Electrons at fillings 1/7, 1/3 and 4/9 of the lowest Landau level, with softened Coulomb repulsion

Spin-polarized electrons on the infinite plane are confined to the lowest Landau level, with ν particles per flux quantum. Lengths are in magnetic lengths ℓ, and energies in e²/ℓ. The Coulomb law is softened over a length 0.5. The pair potential is v(r) = 1/√(r² + 0.25), with transform v̂(k) = 2π exp(−0.5k)/k. We bound ε, the least interaction energy per particle less the uniform mean field, in this projected model.

Bounds are rounded outwards: lower ones and their terms down, and upper ones (the trial states' energies) up. Gaps and percentages come from the printed numbers.

The guiding centres Rⱼ have a structure factor s = ⟨|Σⱼ exp(ik·Rⱼ)|²⟩/N ≥ 0, averaged over angles and without the mean density's peak. Write x = k² and [f] = ∫s f exp(−x/2) dx. A particle has on average aₘ = 2ν − 2(−1)ᵐ + [Lₘ] ≥ 0 partners of relative angular momentum m, with Laguerre's Lₘ(x). The statistics make aₘ = 0 for even m. With U = v̂/(4π), ε = ε₀ + [U]/2, where ε₀ = −½∫U exp(−x/2) dx = −0.43819, rounded down. Since s ≥ 0, any W ≤ U has [W] ≤ [U]. A certificate is a W whose moment the constraints bound from below. Interval arithmetic proves each inequality for all x > 0.

Those are the pair constraints. For three-fermion operators O, ⟨O†O + OO†⟩ ≥ 0 gives matrix conditions on the same unknowns. T2 is for a pair with odd m and a hole with angular momentum j about it, up to some m + j. Its diagonal is aₘ/4 + [ψ] ≥ 1, where ψ = 2(i!/(i + l)!) xˡ Lᵢ⁽ˡ⁾(x)² exp(−x/2), i = min(m, j) and l = |m − j|. T1 is for three particles, up to some total angular momentum, and starts with 3a₁ + a₃ ≥ 16 − 16/(3ν).

ν = 1/7.
W = 0.312L₀ + 0.104L₁ + 0.035L₂ + 0.012L₃ = 0.463 − 0.21x + 0.071x²/2 − 0.012x³/6 ≤ U

x | 0.5 | 1 | 1.5 | 2 | 4 | 7.3 | 10 | 15
U | 0.4965 | 0.3033 | 0.2213 | 0.1743 | 0.0920 | 0.0479 | 0.0325 | 0.0186
W | 0.3666 | 0.2865 | 0.2211 | 0.1690 | 0.0630 | 0.0438 | −0.0870 | −1.450

So [W] = 0.462 − 0.926ν + 0.104a₁ + 0.012a₃, and ε ≥ −0.43819 + 0.16485 = −0.27334.

ν = 1/3. Use T2 for m = 1 and j = 2, with ψ = x(2 − x)² exp(−x/2). The optimum with pair constraints alone violates it, with a₁/4 + [ψ] = 0.851.
W = 0.2565L₀ + 0.069175L₁ + 0.0135L₂ + 0.0016L₃ + 0.0111ψ = 0.340775 − 0.100975x + 0.0183x²/2 − 0.0016x³/6 + 0.0111ψ ≤ U

x | 0.5 | 1 | 2.4 | 4 | 6.1 | 13.2
U | 0.4965 | 0.3033 | 0.1488 | 0.0920 | 0.0589 | 0.0224
W | 0.3023 | 0.2554 | 0.1487 | 0.0902 | 0.0587 | 0.0139

So [W] = 0.40955 − 0.68155ν + 0.0664a₁ + 0.0016a₃ + 0.0111(a₁/4 + [ψ] − 1), and ε ≥ −0.43819 + 0.09118 = −0.34701.

ν = 4/9.
W = 0.2494L₀ + (1/16)L₁ + 0.0168L₂ + 0.0053L₃ = 0.334 − 0.112x + 0.0327x²/2 − 0.0053x³/6 ≤ U

x | 0.5 | 1 | 2 | 3 | 4 | 6 | 10 | 15
U | 0.4965 | 0.3033 | 0.1743 | 0.1214 | 0.0920 | 0.0600 | 0.0325 | 0.0186
W | 0.2820 | 0.2375 | 0.1683 | 0.1213 | 0.0911 | 0.0598 | −0.0343 | −0.6485

So [W] ≥ 0.12111 + 0.0466a₁ + 0.0053(3a₁ + a₃ − 4), and ε ≥ −0.43819 + 0.06055 = −0.37764.

Upper bounds come from Hartree–Fock states. Uniform occupation gives νε₀, and each density wave adds its direct energy less its exchange.

State | ν = 1/7 | ν = 1/3 | ν = 4/9
uniform occupation | −0.0625 | −0.1460 | −0.1947
stripes | −0.2106 (period 5.9) | −0.2908 (period 4.4) | −0.3202 (period 4.2)
triangular Wigner crystal | −0.2458 | −0.3159 | −0.3344
triangular crystal of 2-particle bubbles | −0.1552 | −0.2852 | −0.3226

Optimized lower bounds follow, first from the pair constraints up to a given m, and last with one group of them left out.

Constraints | ν = 1/7 | ν = 1/3 | ν = 4/9 | Time
s ≥ 0 alone | −0.4382 | −0.4382 | −0.4382 | –
m ≤ 1 | −0.3075 | −0.3573 | −0.3815 | 0.03 s
m ≤ 3 | −0.2728 | −0.3486 | −0.3805 | 0.04 s
m ≤ 5 | −0.2607 | −0.3486 | −0.3790 | 0.05 s
m ≤ 7 | −0.2563 | −0.3486 | −0.3789 | 0.06 s
m ≤ 11 | −0.2545 | −0.3478 | −0.3786 | 0.08 s
m ≤ 15 | −0.2545 | −0.3474 | −0.3786 | 0.1 s
m ≤ 19 | −0.2544 | −0.3474 | −0.3786 | 0.1 s
pairs and T1 to 15 | −0.2544 | −0.3474 | −0.3737 | 0.2 s
pairs and T2 to 4 | −0.2544 | −0.3463 | −0.3782 | 0.1 s
pairs and T2 to 10 | −0.2544 | −0.3418 | −0.3650 | 0.4 s
pairs and T1 to 15 and T2 to 16 | −0.2542 | −0.3402 | −0.3638 | 1.1 s
m ≤ 19 without the statistics' zeros | −0.2544 | −0.3483 | −0.3796 | –
m ≤ 19 without aₘ ≥ 0 | −0.3539 | −0.3727 | −0.3836 | –

With gaps relative to the best trial state's gain over uniform occupation:
At ν = 1/7, −0.2542 ≤ ε ≤ −0.2458 (4.6%); T1 and T2 close 2.3% of the gap that pairs leave.
At ν = 1/3, −0.3402 ≤ ε ≤ −0.3159 (14%); T1 and T2 close 23% of the gap that pairs leave.
At ν = 4/9, −0.3638 ≤ ε ≤ −0.3344 (21%); T1 and T2 close 33% of the gap that pairs leave.

The first amplitudes at the relaxations' optima are uncertified, and 0 means under 0.0005.

m | 1 | 3 | 5 | 7
pseudopotential Vₘ | 0.424 | 0.274 | 0.217 | 0.185
ν = 1/7: aₘ with pair constraints | 0 | 0 | 0 | 0
with T1 and T2 | 0 | 0 | 0 | 0
in the best trial state | 0 | 0.01 | 0.10 | 0.39
ν = 1/3: aₘ with pair constraints | 0 | 0.38 | 4.95 | 0.91
with T1 and T2 | 0 | 1.51 | 2.27 | 1.17
in the best trial state | 0.28 | 1.40 | 2.08 | 1.52
ν = 4/9: aₘ with pair constraints | 0 | 3.39 | 3.17 | 0
with T1 and T2 | 0.35 | 3.07 | 1.89 | 1.00
in the best trial state | 0.83 | 2.31 | 2.05 | 1.29